Quantum bond vibrations in a C₁₄H₁₄ skeleton with one six-membered ring

In a Su–Schrieffer–Heeger model without Coulomb terms, 14 π electrons in all, each of spin ½, move on 14 carbon atoms, bonded along 1–2–3–4–5–6–7–8–9–10–11–12–7, 5–13–14. The one-electron matrix h has −t on each of the 14 bonds, and each t is the coordinate of its own untruncated oscillator, with the potential (t − 1)²/κ and the quantum ω. In units of an unstrained bond's hopping, κ = 0.5 and ω = 0.05. Enclose the ground energy E, counted from the free oscillators' zero-point energy.

Bounds are rounded outwards (lower ones down, upper ones up), and both terms of a bond's energy are rounded so as to lower it. The tables' gaps come from the printed numbers.

At t = 1, det(x + h) = (x − 1)(x + 1)(x¹² − 13x¹⁰ + 62x⁸ − 134x⁶ + 131x⁴ − 49x² + 4). The occupied Hückel levels are −2.208, −1.920, −1.510, −1.198, −1.000, −0.783, −0.333, which give −17.904. A Lewis structure that doubles 1–2, 3–4, 5–6, 7–12, 8–9, 10–11, 13–14, at t = 1.5, gives E ≤ −7·2.5 = −17.5.

At any geometry the electrons' energy is at least −tr|X|, with X = h − μ, and tr|X| ≤ tr(A + XA⁻¹X)/2 for every matrix A > 0. That is quadratic in the t's, so H lies above a set of softened harmonic oscillators. For μ = 0 and a diagonal A, each atom adds −A/2. A bond gains −ct², with c the mean of 1/A on its two atoms, and its ground energy is −c/(1 − κc) + (ω/2)(√(1 − κc) − 1).
A = 1.9, as in McClelland's bound, gives E ≥ −14·0.95 − 14(0.7143 + 0.0036) = −23.3506. Better, take A = 1.4 on the two atoms with one bond, 1.9 on the ten atoms with two bonds and 2.3 on the two atoms with three bonds:
two bonds of type 1–2: c = 165/266, 1 − κc = 367/532, energy −0.8992 − 0.0043
six bonds of type 2–2: c = 10/19, 1 − κc = 14/19, energy −0.7143 − 0.0036
six bonds of type 2–3: c = 210/437, 1 − κc = 332/437, energy −0.6326 − 0.0033
So E ≥ −(2·1.4 + 10·1.9 + 2·2.3)/2 − 2·0.9035 − 6·0.7179 − 6·0.6359 = −23.1298.

From above, relaxing the bonds to t = 1 + κp, with p the bond order, moves the levels to −2.87, −2.51, −2.02, −1.57, −1.34, −1.15, −0.55, at an elastic cost of 3.068. From the unrounded levels, that determinant gives E ≤ −20.939, and mixing in states with one phonon and one electron–hole pair gives E ≤ −20.955 (30 ms). The unrounded levels' HOMO–LUMO gap goes from 0.666 to 1.097. The tables give upper minus lower bound relative to the upper bound's gain over Hückel, here 3.051. The choice A = |X|, with μ at the Fermi level, makes the inequality exact at one geometry. At the relaxed one its diagonal is 1.32, 1.82, 1.68, 1.68, 2.01, 1.57, 2.08, 1.70, 1.79, 1.74, 1.79, 1.70, 1.79, 1.35. The first two rows are worked above, and each later bound is a separate certificate with a full matrix A.
A | E ≥ | gap
a number | −23.3506 | 79%
by number of bonds | −23.1298 | 71%
|X| with every t ≈ 1.32 | −21.169 | 7.0%
|X| at the relaxed geometry | −21.013 | 1.9%
optimized (10 ms) | −21.013 | 1.9%

At the relaxed geometry the comparison potential touches the true one and is convex, so for classical nuclei that geometry is the global minimum (to 10⁻⁶ in energy). The optimized A leaves frequencies of 0.68, 0.70, 0.73, 0.74, 0.76, 0.77, 0.78, 0.81, 0.83, 0.85, 0.85, 0.86, 0.87, 0.88 times ω. Against the determinant it loses 0.074, 0.50% of that in the potential's minimum and 99.50% in zero-point energy, while the phonon admixture gains 0.016. Uncertified:
bonds | Hückel p | relaxed t | mean t in the lower bound
1–2 | 0.87 | 1.45 | 1.45
2–3 | 0.49 | 1.21 | 1.21
3–4 | 0.78 | 1.42 | 1.41
4–5, 6–7 | 0.47 | 1.21 | 1.21
5–6 | 0.71 | 1.38 | 1.38
5–13 | 0.42 | 1.19 | 1.19
7–8, 7–12 | 0.59 | 1.30 | 1.30
8–9, 11–12 | 0.68 | 1.34 | 1.34
9–10, 10–11 | 0.65 | 1.33 | 1.33
13–14 | 0.90 | 1.46 | 1.46

one change | range of relaxed t | E ≥, relaxed A | E ≥, optimized A | E ≤ | gap
ω = 0.03 | as above | −20.984 | −20.984 | −20.949 | 1.1%
ω = 0.3 | as above | −21.378 | −21.366 | −21.025 | 11%
ω = 0.5 | as above | −21.670 | −21.637 | −21.073 | 18%
ω = 1 | as above | −22.400 | −22.284 | −21.168 | 34%
κ = 0.1 | 1.04 to 1.09 | −18.524 | −18.524 | −18.509 | 2.5%
κ = 0.2 | 1.08 to 1.18 | −19.144 | −19.144 | −19.117 | 2.2%
κ = 0.3 | 1.12 to 1.27 | −19.766 | −19.766 | −19.728 | 2.1%
κ = 1.2 | 1.37 to 2.14 | −25.425 | −25.424 | −25.317 | 1.4%
κ = 1.5 | 1.43 to 2.43 | −27.338 | −27.337 | −27.215 | 1.3%